Boundary terms in a cluster bound for the ionic t–V model on the square bilayer at n = 3/4

Spinless fermions move on an infinite two-dimensional lattice with sites A, B, C and D in each cell. Each cell's bonds, with the far end's cell offset in brackets, are of two types:
  α: A–C, B–D, C–A(1,0), D–B(1,0), C–A(0,1), D–B(0,1), C–A(1,1), D–B(1,1), with t = 1, V = −1
  β (between the layers): A–B, C–D, with t = 0.5, V = −0.5
Each site has five bonds.

  H = Σ_bonds [−t T_ij + V n_i n_j] + Σ_sites ε n_i,

with T_ij = c†_i c_j + h.c. and n_i = c†_i c_i. Here ε = −2 on A and D; ε = 2 on B and C. There are n = 3/4 fermions per site, or 3 per cell, and e is the ground-state energy per site.

Take the cluster A00 C00 D00 A01 B01 C01 D01 A11 B11, with sites numbered 1 to 9 in that order. Sites are named by position, so B10 is site B of cell (1,0). Which equalities between the means of equivalent operators raise its lower bound on e most, starting from equal weights?

Bounds are rounded outwards (lower ones down, upper ones up). Gaps and percentages come from the printed numbers.

Averaging a ground state over the lattice's symmetries keeps its energy and gives equivalent terms equal means. The equivalent sites are A ~ D and B ~ C. So if a cluster operator h has the same total coefficient, for each type of term, as one cell of H − μ Σ n_i, then 4e − 3μ = ⟨h⟩, which is at least the lowest level λ of h over all sectors of particle number. Each bound has its own best μ, and a cluster's means refer to a mixture of the lowest states of h with the right density. The cluster has the bonds α 12 24 28 35 39 46 57 68 79, β 23 45 67 89. Equal weights give
  h = −(8/9)(T_12 + T_24 + T_28 + T_35 + T_39 + T_46 + T_57 + T_68 + T_79) − 0.25(T_23 + T_45 + T_67 + T_89) − (8/9)(n_1 n_2 + n_2 n_4 + n_2 n_8 + n_3 n_5 + n_3 n_9 + n_4 n_6 + n_5 n_7 + n_6 n_8 + n_7 n_9) − 0.25(n_2 n_3 + n_4 n_5 + n_6 n_7 + n_8 n_9) − 0.8(n_1 + n_3 + n_4 + n_7 + n_8) + (n_2 + n_5 + n_6 + n_9) − μ[0.4(n_1 + n_3 + n_4 + n_7 + n_8) + 0.5(n_2 + n_5 + n_6 + n_9)],
and e ≥ −2.2474 at μ ≈ −1.35. The largest sector has 126 states. Some of the means that should agree are (uncertified)
  n_1 0.931, n_3 0.865, n_4 0.866, n_7 0.861, n_8 0.866;
  n_2 0.766, n_5 0.606, n_6 0.509, n_9 0.606;
  T_12 0.247, T_24 0.337, T_28 0.337, T_35 0.439, T_39 0.439, T_46 0.493, T_57 0.443, T_68 0.493, T_79 0.443;
  n_1 n_2 0.699, n_2 n_4 0.637, n_2 n_8 0.637, n_3 n_5 0.479, n_3 n_9 0.479, n_4 n_6 0.382, n_5 n_7 0.475, n_6 n_8 0.382, n_7 n_9 0.475;
  T_23 0.026, T_45 0.036, T_67 0.043, T_89 0.036;
  n_2 n_3 0.666, n_4 n_5 0.530, n_6 n_7 0.442, n_8 n_9 0.530.

Upper bounds come from trial states. Uncorrelated sites, filled at random so as to minimize just the on-site terms, have energy −1.625. A Hartree–Fock state with about equal densities on equivalent sites gives e ≤ −2.0295. Separate strips holding 13/15 of the bonds, in matrix-product states of bond dimension 50, give e ≤ −1.9773. A gap is the distance from a lower bound to −2.0295, relative to the energy −1.625 + 2.0295 = 0.4045 gained over the uncorrelated sites.

If operators F and G are equivalent in the lattice, a multiple of F − G may be added to h, and the best one forces ⟨F⟩ = ⟨G⟩. For the five types of operator whose means disagree most, among simple ones on up to three orbitals, imposing just the most violated relation gives
  n_1 n_2 n_4 − n_4 n_6 n_8, with mean 0.318: e ≥ −2.2398;
  n_1 n_2 − n_6 n_8, with mean 0.317: e ≥ −2.2400;
  n_1 n_2 n_3 − n_4 n_6 n_7, with mean 0.278: e ≥ −2.2402;
  n_2 − n_6, with mean 0.257: e ≥ −2.2404;
  n_4 T_68 − n_4 T_12, with mean 0.251: e ≥ −2.2412.
Each step below makes such trials and keeps the best, reoptimizing all coefficients. An arrow is a translation, and ~ another symmetry.
step | F | G | their sites | ⟨F⟩, ⟨G⟩ before | both after | lower bound | its rise as a share of the starting gap
1 | n_1 n_2 n_4 | n_4 n_6 n_8 | A00 C00 A01 ~ A01 C01 A11 | 0.573, 0.255 | 0.410 | −2.2398 | 3.5%
2 | n_2 n_6 n_8 | n_5 n_7 n_9 | C00 C01 A11 ~ B01 D01 B11 | 0.228, 0.127 | 0.174 | −2.2337 | 2.8%
3 | n_9 T_35 | n_2 T_46 | B11 D00 B01 ~ C00 A01 C01 | 0.480, 0.344 | 0.378 | −2.2294 | 2.0%
4 | n_8 T_36 | n_3 T_15 | A11 D00 C01 ~ D00 A00 B01 | 0.091, −0.160 | −0.016 | −2.2268 | 1.2%
5 | n_7 T_39 | n_4 T_12 | D01 D00 B11 ~ A01 A00 C00 | 0.492, 0.356 | 0.413 | −2.2244 | 1.1%
6 | n_5 T_79 | n_6 T_28 | B01 D01 B11 ~ C01 C00 A11 | 0.417, 0.344 | 0.368 | −2.2239 | 0.2%
7 | T_14 | T_37 | A00 A01 ~ D00 D01 | −0.203, −0.247 | −0.225 | −2.2227 | 0.6%
8 | n_7 T_12 | n_1 T_57 | D01 A00 C00 ~ A00 B01 D01 | 0.369, 0.328 | 0.352 | −2.2222 | 0.2%
9 | T_24 | T_28 | C00 A01 ~ C00 A11 | 0.424, 0.384 | 0.405 | −2.2216 | 0.3%
10 | n_6 T_58 | n_2 T_15 | C01 B01 A11 ~ C00 A00 B01 | 0.025, −0.017 | −0.003 | −2.2211 | 0.2%
11 | n_1 n_5 | n_4 n_9 | A00 B01 ~ A01 B11 | 0.565, 0.533 | 0.548 | −2.2204 | 0.3%
12 | T_49 | T_36 | A01 B11 ~ D00 C01 | 0.010, −0.021 | −0.008 | −2.2203 | 0.05%

At step 3 the largest mismatch, 0.137 between n_3 T_26 and n_4 T_59, would have gained 0.0019, against 0.0043 for the one kept. Steps 1, 2, 3, 4, 5, 6, 7, 8, 10, 11 and 12 bring in operators that h did not contain. Rounded to three decimals, the final certificate, at μ = −1.256, adds to h
  0.396(n_1 n_2 n_4 − n_4 n_6 n_8) + 0.688(n_2 n_6 n_8 − n_5 n_7 n_9) + 0.247(n_9 T_35 − n_2 T_46) + 0.013(n_8 T_36 − n_3 T_15) − 0.104(n_7 T_39 − n_4 T_12) − 0.171(n_5 T_79 − n_6 T_28) + 0.466(T_14 − T_37) + 0.081(n_7 T_12 − n_1 T_57) + 0.214(T_24 − T_28) + 0.092(n_6 T_58 − n_2 T_15) + 0.155(n_1 n_5 − n_4 n_9) + 0.04(T_49 − T_36).
With 0, 1, 2, … fermions the lowest levels are about 0.00, −1.82, −3.15, −4.30, −4.78, −5.113, −5.113, −5.113, −5.113, −3.98. The proved minimum gives e ≥ [−5.1132 − 1.256 × 3]/4 = −2.2203.

Optimizing the weights of H's terms imposes 29 relations and gives −2.2258. Whole families add to that:
family | more relations | lower bound | share of that gap closed
+ T_ij | 14 | −2.2163 | 4.8%
+ n_k n_i n_j | 54 | −2.2200 | 3.0%
+ n_i n_j | 14 | −2.2226 | 1.6%
+ the families on up to two orbitals together | 28 | −2.2160 | 5.0%
The single families' largest mismatches at the optimized weights are T_49 0.044 against T_15 −0.120; n_2 n_4 n_6 0.193 against n_5 n_7 n_9 0.163; n_2 n_6 0.305 against n_5 n_9 0.277.
The last row took 1 s from a warm start, and the twelve chosen relations reach 86% of its gain over their starting point.

The gap 0.1865 of the best bound splits among the terms of H by the difference of their uncertified means:
term | coefficient per site | mean in the bound | in the best trial state | part of the gap
n_i on A and D | −1 | 0.872 | 0.883 | −0.011
n_i on B and C | 1 | 0.628 | 0.617 | −0.011
T_ij on α bonds | −2 | 0.396 | 0.273 | 0.246
n_i n_j on α bonds | −2 | 0.514 | 0.526 | −0.024
T_ij on β bonds | −0.25 | 0.057 | 0.120 | −0.016
n_i n_j on β bonds | −0.25 | 0.551 | 0.541 | 0.003

Result: −2.2160 ≤ e ≤ −2.0295, a gap of 46%. The lower bound comes from adding the families on up to two orbitals together, by a separate certificate that is not shown.